Weighted clusters for the spin-1/2 ring-exchange model on the frustrated bilayer square lattice, J = (1, 1, 1), K = 0.3

Spins 1/2 sit on the infinite frustrated bilayer square lattice. Its 2D cell has two sites (A1, A2), and A1(1,0) is A1 shifted by (1,0) cells. Each cell's nine bonds form three symmetry classes:
class 1, J₁ = 1: A1–A1(1,0), A1–A1(0,1), A2–A2(1,0), A2–A2(0,1) (in a layer, making separate nets)
class 2, J₂ = 1: A1–A2 (rungs, making dimers)
class 3, J₃ = 1: A1–A2(1,0), A1–A2(−1,0), A1–A2(0,1), A1–A2(0,−1) (diagonals between the layers, making separate nets)
H = Σ J Sᵢ·Sⱼ + K Σ R counts each bond once, with K = 0.3 and ħ = 1. Each cell has a term R on the rings A1–A1(0,1)–A1(1,1)–A1(1,0) and A2–A2(0,1)–A2(1,1)–A2(1,0). It is the cyclic permutation of the four spins plus its inverse. Bound the ground-state energy per site, e.

Bounds are rounded outwards (lower ones down, upper ones up). Unless stated otherwise, gaps and percentages come from the printed numbers.

Let c₁, c₂, c₃ be the means of ⟨S·S⟩ over each class and r that of ⟨R⟩ over the rings. Then e = 2c₁ + 0.5 c₂ + 2c₃ + 0.3 r. One bond has S·S = −3/4, 1/4 at total spin 0, 1, with levels −0.75, 0.25. R lies between −2 and 2. Term by term, e ≥ −(9/2) × 0.75 − 0.6 = −3.9750.

Any state bounds e from above. These repeat a unit along the given cell vectors, perhaps with commuting or disjoint gates on top, so that interval arithmetic can evaluate them on the infinite lattice.
optimized unit | repeated by | e ≤
four unentangled spins | (1,1) (1,−1) | −0.875 + 10⁻⁶
one 16-site cluster | (2,−2) (1,3) | −0.9769
one 16-site cluster joined by four 4-site gates | (2,2) (2,−2) | −1.0135

For Anderson's cluster bound, spread one cell's total couplings, 4 for c₁, 1 for c₂, 4 for c₃ and 0.6 for r, over the matching terms in a cluster, to make an operator W. Averaged over its symmetry copies, ⟨W⟩ = 2e in the ground state, so e ≥ λ/2 for its lowest eigenvalue λ. The weights can be tuned, and other terms added with weights that cancel over equivalent places, since neither changes that average. These are six of 47 clusters tried with tuned weights, each the best trade-off of bound and simplicity in its size range, except II, picked as a weaker contrast:
I, a square with three of its 20 neighbours: A1, A1(1,0), A1(1,1), A2(0,1), A1(0,1), A1(−1,1), A1(0,2)
II, a class-1 square with four of its 20 neighbours: A1, A1(1,0), A1(1,1), A1(0,1), A2, A2(1,0), A2(0,1), A2(1,1)
III, a triangle with six of its 13 neighbours: A1, A2, A2(1,0), A2(0,1), A2(0,−1), A1(0,1), A1(0,−1), A2(1,1), A2(1,−1)
IV, a triangle with eight of its 13 neighbours: A1, A2, A2(1,0), A1(1,0), A1(−1,0), A2(0,1), A2(0,−1), A2(1,1), A2(1,−1), A1(0,1), A1(0,−1)
V, A1 with eight of its nine neighbours and four further sites: A1, A1(1,0), A1(−1,0), A1(0,1), A1(0,−1), A2(1,0), A2(−1,0), A2(0,1), A2(0,−1), A1(1,1), A1(1,−1), A1(−1,1), A1(−1,−1)
VI, A1 with its nine neighbours and four further sites: A1, A2, A1(1,0), A1(−1,0), A1(0,1), A1(0,−1), A2(1,0), A2(−1,0), A2(0,1), A2(0,−1), A1(1,1), A1(1,−1), A1(−1,1), A1(−1,−1)

The table has certified lower bounds on e, with the number of free weights in brackets. The gap is from a row's best bound to the best trial state's energy, relative to 1.0885, that state's depth below the infinite-temperature energy 0.075.
cluster | sites | bonds by class | equal weights | tuned weights | added pair terms | added four-site terms | gap | seconds
I | 7 | 6+1+4 | −1.6261 | −1.5913 (3) | −1.5196 (6) | −1.4617 (21) | 41% | <0.1
II | 8 | 8+4+8 | −1.6036 | none free | none free | none free | 54% | <0.1
III | 9 | 9+3+7 | −1.4911 | −1.3925 (8) | −1.3760 (12) | −1.3039 (60) | 27% | 0.3
IV | 11 | 11+4+11 | −1.3688 | −1.2751 (14) | −1.2397 (25) | not run | 21% | 0.6
V | 13 | 12+4+12 | −1.3215 | −1.1752 (2) | −1.1614 (6) | −1.1530 (42) | 13% | 6
VI | 14 | 16+5+16 | −1.3015 | −1.1713 (5) | −1.1611 (10) | not run | 14% | 2
On V, tuned weights close 48% of the gap from −1.3215, added pair terms 4.5% and added four-site terms 2.7%. The 7 sites of I beat the 8 of II by 0.1419.

Number the sites of VI from 1 to 14. Each row's terms share its weight evenly.
for | terms | equal weight | mean in a ground state of that W | tuned weight
c₁ | 1–3, 1–4, 1–5, 1–6 | 1 | −0.184 | 3.653
c₁ | 2–7, 2–8, 2–9, 2–10 | 1 | −0.291 | 0.098
c₁ | 3–11, 3–12, 4–13, 4–14, 5–11, 5–13, 6–12, 6–14 | 2 | −0.317 | 0.249
c₂ | 1–2 | 0.2 | 0.146 | 0.155
c₂ | 3–7, 4–8, 5–9, 6–10 | 0.8 | 0.180 | 0.845
c₃ | 1–7, 1–8, 1–9, 1–10 | 1 | −0.268 | 3.968
c₃ | 2–3, 2–4, 2–5, 2–6 | 1 | −0.266 | 0.036
c₃ | 7–11, 7–12, 8–13, 8–14, 9–11, 9–13, 10–12, 10–14 | 2 | −0.345 | −0.004
r | 1–5–11–3, 4–13–5–1, 6–1–3–12, 14–4–1–6 | 0.6 | −0.741 | 0.6
Equal weights let c₁ be −0.317 on 3–11 but −0.184 on the equivalent 1–3. Tuning gives these two terms the weights 0.031 and 0.91, and both means become −0.271 in a mixture of the tuned W's lowest states. For total Sᶻ = 0, 1, 2, 3, 4, W's lowest levels are −2.3425, −2.3425, −2.3424, −2.3394, −2.3306, and no other sector goes below the least of them. With these rounded weights, interval Cholesky factorization proves W ≥ −2.3426, so e ≥ −1.1713.

That optimum still tells apart operators that the lattice makes equivalent. Added terms equalize the sets (a) and (b) in turn, each the best of up to four tried, using four of the five further free weights.
set | added terms | mean just before its turn | weight
(a) | S·S on 3–4, 5–6 | 0.206 | −0.579
(a) | S·S on 7–8, 9–10 | 0.248 | 0.382
(a) | S·S on 11–12, 11–13, 12–14, 13–14 | 0.203 | 0.197
(b) | S·S on 1–11, 1–12, 1–13, 1–14 | 0.232 | −0.991
(b) | S·S on 3–5, 3–6, 4–5, 4–6 | 0.237 | 0.33
(b) | S·S on 7–9, 7–10, 8–9, 8–10 | 0.243 | 0.661
The nine earlier weights are now 3.62, 0.074, 0.306, 0.103, 0.897, 4.004, 0.033, −0.037, 0.6. With this rounding, W ≥ −2.3222, so e ≥ −1.1611, a gain of 0.0102. With unrounded weights, the two steps bring 77% and 23% of the gain.

The best lower bound is the table's entry for V with added four-site terms, whose certificate isn't printed. So −1.1530 ≤ e ≤ −1.0135, which is 0.1385 to 0.2780 below the unentangled state's −0.875. Diagonalizing 20 sites with periods (3,−1) (1,3) gives an uncertified −1.1238.
uncertified mean | optimum of cluster V | best trial state | difference × coefficient in e
c₁ | −0.2835 | −0.2687 | 0.0296
c₂ | 0.2187 | 0.2418 | 0.0116
c₃ | −0.3054 | −0.2888 | 0.0332
r | −0.2817 | −0.0644 | 0.0652
The last column adds up to 0.1396, which differs from cluster V's gap of 0.1395 owing to rounding.

Retuning cluster V, without added terms, at other values of K gives these bounds, beside its uncertified means:
K | e ≥ | c₁ | c₂ | c₃ | r
−0.3 | −1.2086 | −0.33 | 0.23 | −0.27 | 0.47
−0.1 | −1.1394 | −0.32 | 0.25 | −0.30 | 0.21
0.1 | −1.1251 | −0.30 | 0.25 | −0.32 | −0.07
0.5 | −1.3627 | −0.19 | −0.18 | −0.17 | −1.11
0.7 | −1.5947 | −0.18 | −0.25 | −0.14 | −1.19
1.1 | −2.0829 | −0.17 | −0.26 | −0.12 | −1.24
Used as a trial state at another K, the original ground state has energy e + (r)(K − 0.3), which can't be below that row's bound. Since e ≤ −1.0135, K = 1.1 gives r ≥ (−2.0829 + 1.0135)/0.8 ≥ −1.337 and K = −0.1 gives r ≤ (−1.1394 + 1.0135)/(−0.4) ≤ 0.315.